Two-sided bounds for a Dirac particle in the exponential well

In the continuum in three dimensions (ħ = c = 1, unit mass), the radial Dirac equations are G′ + κG/r = (1 + E − V)F and F′ − κF/r = (1 − E + V)G, with V = −e^(−0.05r). Bound the lowest level above −1 for κ = −1 (1s1/2), κ = −2 (2p3/2) and κ = 1 (2p1/2). Errors are relative to the binding energy 1 − E.

Bounds are rounded outwards (lower ones down, upper ones up). Errors come from the printed numbers.

Eliminating F shows that Q = ∫[(G′ + κG/r)²/(1 + E − V) + (1 − E + V)G²] dr vanishes on an eigenfunction. Its denominator is positive for E > −1, as V ≤ 0. Completing the square with any guess y(r) for −F/G gives Q ≥ ∫(1 + y²)(L − E)G² dr, where L = V + (1 − y² + y′ − 2κy/r)/(1 + y²). So E ≥ inf L. Since Q falls as E rises, any G with Q < 0 at a trial energy under 1 puts a level below it (Talman's minimax). Averages are taken in G². From a simple start, and with coefficients from convex optimization, each step adds the term that does best and can be rounded and proved in interval arithmetic, with near ties going to the shorter formula. A few of the others, picked by rank, are compared with it, using unrounded and uncertified optima. The tables give L at a few radii, the lower bound's error, and the time to round and prove it. Errors are measured from the middle of a validated node count's interval.

Take κ = −1 (1s1/2).
1. With y = 0.2, L = V + (0.96 + 0.4/r)/1.04 ≥ 0.19, tightest at r ≈ 3.0.
2. Adding 1/(10 + r) removes 98% of the error. That gain would be 97% as large with e^(−0.1r) and 43% with r/(0.25 + r²). With y = 0.704 − 6.99/(10 + r), y′ + 2y/r = 1.408/r − 6.99(20 + r)/(r(10 + r)²) and L ≥ 0.23323, tightest at r ≈ 1.2 and 4.3.
3. Adding r/√(25 + r²) removes 47% of the error. That gain would be 87% as large with r e^(−r) and 6.3% with 1/(2 + r). With y = 0.8 − 7.94/(10 + r) − 0.0436r/√(25 + r²), y′ + 2y/r = 1.6/r − 7.94(20 + r)/(r(10 + r)²) − 0.0436(75 + 2r²)/(25 + r²)^(3/2) and L ≥ 0.23355, tightest at r ≈ 1.9 and 5.0.
4. Adding r e^(−0.5r) removes 80% of the error. That gain would be 98% as large with e^(−0.5r) and 49% with r/√(100 + r²). With y = 0.843 − 8.426/(10 + r) − 0.0611r/√(25 + r²) + 0.00463r e^(−0.5r), y′ + 2y/r = 1.686/r − 8.426(20 + r)/(r(10 + r)²) − 0.0611(75 + 2r²)/(25 + r²)^(3/2) + 0.002315(6 − r)e^(−0.5r) and L ≥ 0.233839, tightest at r ≈ 0.62, 2.3 and 5.4.
A node count gives 0.2339102 < E < 0.2339103.
step | L(0.7) | L(1.9) | L(3.4) | L(5.3) | L(8) | error | time
1 | 0.507 | 0.216 | 0.193 | 0.228 | 0.301 | 5.7% | 10 ms
2 | 0.23473 | 0.23359 | 0.23346 | 0.23370 | 0.23983 | 0.089% | 0.1 s
3 | 0.23762 | 0.23355 | 0.23371 | 0.23360 | 0.23583 | 0.047% | 0.2 s
4 | 0.233848 | 0.233852 | 0.233880 | 0.233841 | 0.234856 | 0.0093% | 0.4 s
G = r e^(−0.4r) has ⟨V⟩ = −4096/4913 ≈ −0.833706 and ⟨0.4²/(1.2435 − V)⟩ ≈ 0.077161, whose sum is below −0.7565, so E ≤ 0.2435 (1.3%). G = r e^(−0.69√(r² + 25)) has ⟨V⟩ ≈ −0.84090049 and ⟨(0.69r/√(25 + r²))²/(1.233962 − V)⟩ ≈ 0.07486203, whose sum is below −0.766038, so E ≤ 0.233962 (0.0068%). The Schrödinger equation gives about 0.23508, rest mass included, which these bounds exclude even without the node count.

Take κ = −2 (2p3/2).
1. With y = 0.2, L = V + (0.96 + 0.8/r)/1.04 ≥ 0.295, tightest at r ≈ 4.4.
2. Adding e^(−0.1r) removes 99% of the error. That gain would be 99% as large with r e^(−0.05r). With y = 0.52 − 0.5018e^(−0.1r), y′ + 4y/r = 2.08/r + 0.05018(r − 40)e^(−0.1r)/r and L ≥ 0.32604, tightest at r ≈ 3.1 and 6.9.
3. Adding r e^(−0.5r) removes 53% of the error. That gain would be 55% as large with r/√(4 + r²). With y = 0.5327 − 0.5327e^(−0.1r) + 0.0143r e^(−0.5r), y′ + 4y/r = 2.1308/r + 0.05327(r − 40)e^(−0.1r)/r + 0.00715(10 − r)e^(−0.5r) and L ≥ 0.32625, tightest at r ≈ 3.6 and 7.6.
A node count gives 0.3264394 < E < 0.3264395.
step | L(2) | L(3.3) | L(5) | L(7.1) | L(10) | error | time
1 | 0.403 | 0.308 | 0.298 | 0.330 | 0.393 | 4.7% | 10 ms
2 | 0.32796 | 0.32608 | 0.32626 | 0.32605 | 0.32842 | 0.059% | 0.1 s
3 | 0.32735 | 0.32627 | 0.32639 | 0.32628 | 0.32724 | 0.028% | 0.2 s
G = r² e^(−0.47r) has ⟨V⟩ ≈ −0.771726 and ⟨0.47²/(1.3334 − V)⟩ ≈ 0.105120, whose sum is below −0.6666, so E ≤ 0.3334 (1.0%). G = r² e^(−0.853√(r² + 64)) has ⟨V⟩ ≈ −0.77556244 and ⟨(0.853r/√(64 + r²))²/(1.326514 − V)⟩ ≈ 0.10207619, whose sum is below −0.673486, so E ≤ 0.326514 (0.011%).

Take κ = 1 (2p1/2).
1. With y = −1.3/r + 0.2, y′ − 2y/r = 3.9/r² − 0.4/r and L ≥ 0.288, tightest at r ≈ 4.6.
2. Adding e^(−0.1r) removes 99% of the error. That gain would be 99% as large with r e^(−0.05r). With y = −1.2929/r + 0.497 − 0.5012e^(−0.1r), y′ − 2y/r = 3.8787/r² − 0.994/r + 0.05012(20 + r)e^(−0.1r)/r and L ≥ 0.3203, tightest at r ≈ 3.1 and 6.7.
3. Adding r e^(−0.5r) removes 62% of the error. That gain would be 47% as large with r/√(100 + r²). With y = −1.291/r + 0.5126 − 0.539e^(−0.1r) + 0.0165r e^(−0.5r), y′ − 2y/r = 3.873/r² − 1.0252/r + 0.0539(20 + r)e^(−0.1r)/r − 0.00825(2 + r)e^(−0.5r) and L ≥ 0.32055, tightest at r ≈ 3.4 and 7.7.
A node count gives 0.320705 < E < 0.320706.
step | L(1) | L(3.1) | L(4.8) | L(7) | L(10) | error | time
1 | 0.537 | 0.316 | 0.289 | 0.317 | 0.383 | 4.8% | 0.1 s
2 | 0.32797 | 0.32034 | 0.32053 | 0.32033 | 0.32331 | 0.060% | 0.3 s
3 | 0.32087 | 0.32057 | 0.32071 | 0.32060 | 0.32156 | 0.023% | 0.3 s
G = r² e^(−0.47r) has ⟨V⟩ ≈ −0.771726 and ⟨(3/r − 0.47)²/(1.3275 − V)⟩ ≈ 0.099185, whose sum is below −0.6725, so E ≤ 0.3275 (1.0%). G = r² e^(−0.869√(r² + 64)) has ⟨V⟩ ≈ −0.7777374 and ⟨(3/r − 0.869r/√(64 + r²))²/(1.32083 − V)⟩ ≈ 0.0985617, whose sum is below −0.67917, so E ≤ 0.32083 (0.018%).

Without the node counts, the best bounds above put E(−2) − E(−1) between 0.09228 and 0.09268, and E(1) − E(−2) between −0.00597 and −0.00542, which fixes the sign of this spin–orbit splitting.